Building the Kantorovich potential of five electrons on 10 sites of a simple cubic lattice

A finite lattice model has five electrons, at most one per site. The sites are A (0,1,0), B (1,1,0), C (0,2,0), D (1,2,0), E (0,0,1), F (0,1,1), G (1,1,1), H (0,2,1), J (1,2,1), K (2,2,1). The softened Coulomb pair energy 300/√(r² + 9) is rounded to w = 95, 90, 87, 83, 80, 77, 73 at squared distances r² = 1, 2, 3, 4, 5, 6, 8. The mean occupations are ρ = A 0.8, B 0.8, C 0.7, D 0.8, E 0.4, F 0.3, G 0.3, H 0.3, J 0.3, K 0.3. A plan is a mixture of configurations (lists of occupied sites) with these means, and V is the least mean repulsion of any plan. No quantum state with these occupations has less.

The pair energies are
   B  C  D  E  F  G  H  J  K
A 95 95 90 90 95 90 90 87 77
B    90 95 87 90 95 87 90 87
C       95 80 90 87 95 90 80
D          77 87 90 90 95 90
E             95 90 83 80 73
F                95 95 90 80
G                   90 95 90
H                      95 83
J                         95

Given any potential u on the sites, call a configuration's repulsion minus its sum of u its net energy. If c is the lowest of the 252 net energies, averaging gives V ≥ c + Σ u_i ρ_i. Start from the Hartree potential Σ_{j≠i} w_ij ρ_j, rounded: u = A 382, B 385, C 389, D 381, E 386, F 427, G 428, H 422, J 425, K 393. The lowest is FGHJK, with c = 908 − 427 − 428 − 422 − 425 − 393 = −1187, so V ≥ −1187 + 1973.6 = 786.6.

If every lowest configuration has at most k electrons in a set S, but ρ(S) > k, raising u on S by δ gains δ(ρ(S) − k), until a fuller configuration ties. Each step scans many sets for an S with a large gain. It lists the configurations that are lowest, then one that ties with them soonest and its present net energy.
1. S = ABD has ρ = 2.4 but gets none from FGHJK. AFGHK has 1 there, at 885 − 382 − 427 − 428 − 422 − 393 = −1167, so δ = 20. Now u = (402, 405, 389, 401, 386, 427, 428, 422, 425, 393), c = −1187, V ≥ 834.6.
2. S = ABCD has ρ = 3.1 but gets at most 1 from AFGHK, FGHJK. ABFHK has 2 there, at 879 − 402 − 405 − 427 − 422 − 393 = −1170, so δ = 17. Now u = (419, 422, 406, 418, 386, 427, 428, 422, 425, 393), c = −1204, V ≥ 870.3.
3. S = ABCDE has ρ = 3.5 but gets at most 2 from ABFHK, AFGHK. ABDFJ has 3 there, at 914 − 419 − 422 − 418 − 427 − 425 = −1197, so δ = 7. Now u = (426, 429, 413, 425, 393, 427, 428, 422, 425, 393), c = −1218, V ≥ 880.8.
4. S = C has ρ = 0.7 but gets none from ABDFJ, ABDGH, ABFHK. BCFGJ has 1 there, at 912 − 429 − 413 − 427 − 428 − 425 = −1210, so δ = 8. Now u = (426, 429, 421, 425, 393, 427, 428, 422, 425, 393), c = −1218, V ≥ 886.4.
5. S = ABCDE has ρ = 3.5 but gets at most 3 from ABDFJ, ABDGH, ABFHK, BCFGJ. BCDEJ has 4 there, at 879 − 429 − 421 − 425 − 393 − 425 = −1214, so δ = 4. Now u = (430, 433, 425, 429, 397, 427, 428, 422, 425, 393), c = −1230, V ≥ 888.4.
6. S = ACD has ρ = 2.3 but gets 2 from ABDFJ, ABDGH, BCDEJ. ACDEJ has 3 there, at 879 − 430 − 425 − 429 − 397 − 425 = −1227, so δ = 3. Now u = (433, 433, 428, 432, 397, 427, 428, 422, 425, 393), c = −1236, V ≥ 889.3.
7. S = ABCD has ρ = 3.1 but gets 3 from ABDFJ, ABDGH, ACDEJ, ACDEK, BCDEJ. ABCDG has 4 there, at 922 − 433 − 433 − 428 − 432 − 428 = −1232, so δ = 4. Now u = (437, 437, 432, 436, 397, 427, 428, 422, 425, 393), c = −1248, V ≥ 889.7.
8. S = CFH has ρ = 1.3 but gets 1 from ABCDG, ABDFJ, ABDGH, ACDEJ, ACDEK, BCDEJ. ABCDF has 2 there, at 922 − 437 − 437 − 432 − 436 − 427 = −1247, so δ = 1. Now u = (437, 437, 433, 436, 397, 428, 428, 423, 425, 393), c = −1249, V ≥ 890.

The lowest configurations can now be mixed into ρ, and such a plan attains the bound:
probability | configuration | repulsion | sum of u
0.3 | ABDGH | 95 + 90 + 90 + 90 + 95 + 95 + 87 + 90 + 90 + 90 = 912 | 2161
0.2 | ABCFK | 95 + 95 + 95 + 77 + 90 + 90 + 87 + 90 + 80 + 80 = 879 | 2128
0.2 | BCDEJ | 90 + 95 + 87 + 90 + 95 + 80 + 90 + 77 + 95 + 80 = 879 | 2128
0.1 | ABCDF | 95 + 95 + 90 + 95 + 90 + 95 + 90 + 95 + 90 + 87 = 922 | 2171
0.1 | ACDEJ | 95 + 90 + 90 + 87 + 95 + 80 + 90 + 77 + 95 + 80 = 879 | 2128
0.1 | ACDEK | 95 + 90 + 90 + 77 + 95 + 80 + 80 + 77 + 90 + 73 = 847 | 2096
Hence V = 0.3·912 + 0.2·879 + 0.2·879 + 0.1·922 + 0.1·879 + 0.1·847 = 890, which is 96.34 below the mean field, Σ_{i<j} w_ij ρ_i ρ_j = 986.34. Relative to that 96.34, the gap was 107% initially, 20% after step 2, 3.7% after step 4, 0.73% after step 6 and 0.31% after step 7.

An error in the potential leaves the bound valid, at this price:
change | a lowest configuration | change in c | change in Σ u_i ρ_i | loss
u_A + 5 | ABCDF | −5 | 4 | 1
u_A − 5 | BCDEJ | 0 | −4 | 4
u_D + 5 | ABCDF | −5 | 4 | 1
u_D − 5 | ABCFK | 0 | −4 | 4
u_E + 5 | ACDEJ | −5 | 2 | 3
u_E − 5 | ABCDF | 0 | −2 | 2
u_G + 5 | ABCDG | −5 | 1.5 | 3.5
u_G − 5 | ABCDF | 0 | −1.5 | 1.5